Delsarte–Yudin and Cohn–Woo three-point bounds for 30 particles on the sphere S¹⁵ with the softened repulsion 1/(r² + 0.6)²

N = 30 classical particles lie on the unit sphere in ℝ¹⁶, and r is the chord between two. The energy E sums 1/(r² + 0.6)² over all 435 pairs, and E₀ is its minimum.

Bounds are rounded outwards (lower ones down, upper ones up). The percentages that pairs and triples leave or close come from the printed bounds.

With t = x·y = 1 − r²/2, a pair has f(t) = 1/(2.6 − 2t)². The zonal polynomials of S¹⁵ are P₁ = t, P₂ = (16t² − 1)/15, P₃ = (6t³ − t)/5, P₄ = (120t⁴ − 36t² + 1)/85, … By the addition theorem, each structure factor S_k = 1 + (1/15) Σ_pairs P_k(t) is a sum of squares. For h = Σ c_k P_k,
E = 450 c₀ − 15 h(1) + Σ_pairs (f − h) + 15 Σ_(k≥1) c_k S_k,
so E₀ ≥ 450 c₀ − 15 h(1) if h ≤ f and c₁, c₂, … ≥ 0.

Where should h touch f? The uniform moments are ⟨t^j⟩ = 0, 1/16, 0, … If S₁ to S_m vanished, a particle's 29 partners would have Σ t^j = 30⟨t^j⟩ − 1 = −1, 7/8, −1, … up to j = m. Rule m, the Gauss or Radau quadrature for these sums, puts w partners at each root t of a polynomial. As f's derivatives are nonnegative, its Hermite interpolant there is an h ≤ f. Each has c_k ≥ 0, and proves E₀ ≥ 15 Σ w f. The last column is the rule's own 1 + Σ w P_(m+1)(t), which no real configuration can make negative. All entries are calculated from the unrounded t and w.
m | polynomial | t (w) | f(t) | lower bound | S_(m+1)
1 | 29t + 1 | −1/29 (29) | 0.1404 | 61.06 | −0.90
2 | (t + 1)(224t + 1) | −1 (0.87), −0.004 (28.13) | 0.04726, 0.1469 | 62.602 | 0.15
At m = 3, 104t² + 120t + 1 has a root outside (−1, 1). Rule 2 has S₄ = 2.2, S₅ = 0.12, S₆ = 1.8, S₇ = 0.13, S₈ = 1.9, and nothing negative up to k = 14, so by duality those degrees add nothing.

For an explicit h of degree 2, round the nodes to −1, 0, 0 (doubled where h is tangent). Calculated unrounded and shown to 5 decimals, f's divided differences are
order 0: 0.04726, 0.14793, 0.14793
order 1: 0.10067, 0.22758
order 2: 0.12691
h = 0.04726 + 0.10067(t + 1) + 0.12691(t + 1)t
= 0.14793 + 0.22758t + 0.12691t²
= 0.15586 + 0.22758 P₁ + 0.11898 P₂.
Here f − h = (t + 1)t² f⁽³⁾(ξ)/6 ≥ 0, h(1) = 0.5024 and E₀ ≥ 62.60.

Could real particles follow rule 2? Call its shells A, B. The polynomials ℓ_a = Σ ℓ_ak P_k that are 1 on shell a and 0 on the others are −0.0045 − 1.0045 P₁, 1.0045 + 1.0045 P₁. Sums of their products would be uniform averages, so a pair in shell c, at t, would carry 30 Σ ℓ_ak ℓ_bk P_k(t)/n_k − ℓ_a(1)δ_bc − ℓ_b(1)δ_ac triangles with the other sides a and b, where n_k = 1, 16 counts harmonics. The table uses the unrounded t and ℓ.
ab on c | Gram determinant | count
AA on A | −4 | 0.127
AB on A | −1.009 | −0.252
BB on A | −8×10⁻⁵ | 28.378
AA on B | −1.009 | −0.008
AB on B | −8×10⁻⁵ | 0.882
BB on B | 1 | 26.243
The count is negative for AB on A and AA on B. The count is positive, although a negative determinant forbids the triangle, for AA on A, BB on A and AB on B.

For three distinct particles x, y, z let u = x·y, v = x·z, p = y·z − uv and q = (1 − u²)(1 − v²). The zonal polynomials of the azimuths about x become Q₀ = 1, Q₁ = p, Q₂ = (15p² − q)/14, Q₃ = (17p³ − 3pq)/14, Q₄ = (323p⁴ − 102p²q + 3q²)/224, Q₅ = (399p⁵ − 190p³q + 15pq²)/224, … Averaged over triples, M_k[i, j] = 28⟨u^i v^j Q_k⟩ + ⟨u^(i+j) (1 − u²)^k⟩ is positive semidefinite, by the same addition theorem, and the Gram determinant requires q ≥ p². A semidefinite program adds this up to total degree D, and interval arithmetic verifies its bound.
D | moments | nearest shells t (w) with w > 0.06, uncertified | lower bound | seconds
4 | 10 | −1 (0.9), −0.05 (1.4), −0.002 (26.7) | 62.6162 | 0.07
6 | 22 | −0.98 (0.9), −0.04 (2.5), −0.0006 (25.6) | 62.6383 | 0.1
8 | 40 | −1 (0.3), −0.98 (0.6), −0.42 (0.1), −0.003 (28) | 62.6634 | 0.4
10 | 66 | −1 (0.9), −0.22 (0.7), −1×10⁻⁵ (27.5) | 62.6676 | 0.7
12 | 101 | −1 (0.9), −0.22 (0.7), 0 (27.5) | no gain | 1.7
14 | 146 | −1 (0.9), −0.22 (0.7), 0 (27.5) | no gain | 5.9

The best of 1000 numerical descents has, numerically, 2 kinds of site (26 + 4). Its pairs lie at t = −1 (×13), −1/3 (×6), 0 (×416), where f = 0.04726, 0.09371, 0.1479. Its verified energy gives 62.6676 ≤ E₀ ≤ 62.7151. Random positions average 72.99, so the correlation energy (the amount that the upper bound saves) is 10.27. Pairs alone leave 1.1% of the correlation energy. Triples close 12.6% of that at D = 4, 32.1% at D = 6, 54.3% at D = 8, 58.0% at D = 10, 58.0% at D = 12 and 58.0% at D = 14, leaving 0.46%.

At D = 8 the gain over pairs (uncertified) falls to 12% without M₁ and 12% without M₂. It stays above 95% without any one of q ≥ p², M₀, M₃ and M₄. At D = 12, S₁ to S₄ are 0, 0.015, 0.16, 2.2 in the relaxed optimum (where 0 means under 10⁻⁴) and 0, 0.039, 0.14, 2.2 in the trial. On the trial, the certificate's slack comes from M₂ (97%) and smaller terms (3%). No pair's slack can exceed the gap, so interval bounds on it show that a ground state has every r ≥ 0.4.